Antiferromagnetic spin-1 bosons on the striped square lattice at filling 1

Each site of the infinite striped square lattice (rows of A sites alternate with rows of B sites) holds any number of spin-1 bosons, with Cartesian components a, b, c, total number n and total spin S. An A site (1/2 of all) has 2 AA bonds and 2 AB bonds, and a B site has 2 AB bonds and 2 BB bonds.
H = −Σ_AA K_ij − ½ Σ_AB K_ij − Σ_BB K_ij + Σ u_i, with K_ij = a_i†a_j + b_i†b_j + c_i†c_j + h.c. and u = 6n(n − 1) + 1.2(S² − 2n), to which B sites add 8n.
Bound e, the lowest energy per site at mean density ⟨n⟩ = 1.

Bounds and percentage ranges are rounded outwards (lower ends down, upper ends up). Gaps and other percentages come from the printed numbers.

Anderson's bound writes H as a sum of overlapping cluster Hamiltonians h, each at least its lowest level. A chemical potential handles the density: replacing u by v = u − 6n shifts e by −6. Each h conserves N = Σ n, so small N can be diagonalized (levels at or near the minimum are rounded down, to certified floors). For the tail of large N, h is bounded by a sum of one-site floors, since ±K_ij ≤ n_i + n_j, and S² ≥ 0 gives u ≥ −8.4n + 6n² before the shift on B.
An AA bond has h = −K₁₂ + (1/3)(v₁ + v₂). For N = 0…4 the lowest levels are 0, −3, −5.132, −5.2066, −4.379. For whole n the floor is 2n² − 5.8n ≥ 5n − 14.4 on each end, so h ≥ 5N − 28.8, which is at least −3.8 from N = 5 on.
An AB bond, from A to B, has h = −½K₁₂ + (1/6)v₁ + (1/6)v₂. For N = 0…3 the lowest levels are 0, −1.167, −1.5145, −0.935. For whole n the floor is n² − 2.9n ≥ 2n − 5.8 on A and n² − (47/30)n ≥ 2n − 47/15 on B, so h ≥ 2N − 134/15, which is at least −0.9334 from N = 4 on.
A BB bond has h = −K₁₂ + (1/3)(v₁ + v₂). For N = 0…2 the lowest levels are 0, −0.3334, 0.201. For whole n the floor is 2n² − (47/15)n ≥ 3n − 64/15 on each end, so h ≥ 3N − 128/15, which is at least 0.4666 from N = 3 on.
So e ≥ 6 + 1/2 × (−5.2066) − 1.5145 + 1/2 × (−0.3334) ≥ 1.715.

Trial states bound e from above. The best Gutzwiller product of one-site states that was found has probabilities P(0), P(1), … ≈ 0.023, 0.513, 0.450, 0.014, <0.001, … with a condensate amplitude of 0.78 on A, and 0.478, 0.499, 0.023, <0.001, … with a condensate amplitude of 0.64 on B. From its unrounded amplitudes, on-site energy 4.304 and hopping −1.508 give e ≤ 2.796. Products of clusters of 2 sites, holding 1/2 of the AA bonds and 1/2 of the BB bonds, give 2.734.

In the table, a cluster's bonds first have equal weights within a class, each with its share of its ends. Then each u, n and bond gets its own weight. The chemical potential is optimized for every entry. Sectors up to the listed N are certified one by one, on symmetric states, which hold the lowest level by Perron–Frobenius. An asterisk means that the tail's floor is reached, so a higher N could do better. Gaps from the reweighted bounds to 2.734 are relative to T = 1.56, the size of the hopping energy in the cluster product.
clusters | sites | N ≤ | states in the largest sector | e ≥ (equal) | e ≥ (reweighted) | gap | seconds
bonds | 2, 2, 2 | 11 | 4368 | 1.715 | 1.848* | 57% | 0.8
4-rings | 4 | 10 | 176484 | 2.174 | 2.174 | 36% | 11

At the optimum the 4-site cluster has N = 4. Thus 2.174 ≤ e ≤ 2.734, and the Gutzwiller bound is too high by 3.9% to 40% of T.

With the hopping scaled by s, using reweighted bonds:
s | e ≥ | Gutzwiller e ≤
1/4 | 3.386 | 3.574
1/2 | 2.920 (limited by the tail) | 3.396
3/4 | 2.407 (limited by the tail) | 3.135
5/4 | 1.256 (limited by the tail) | 2.384
3/2 | 0.633 (limited by the tail) | 1.911
2 | −0.684 (limited by the tail) | 0.837
As e is concave in s, the true hopping energy at s = 1 is at least (−0.684 − 2.734)/1 = −3.418 and at most (2.734 − 3.386)/0.75 < −0.869.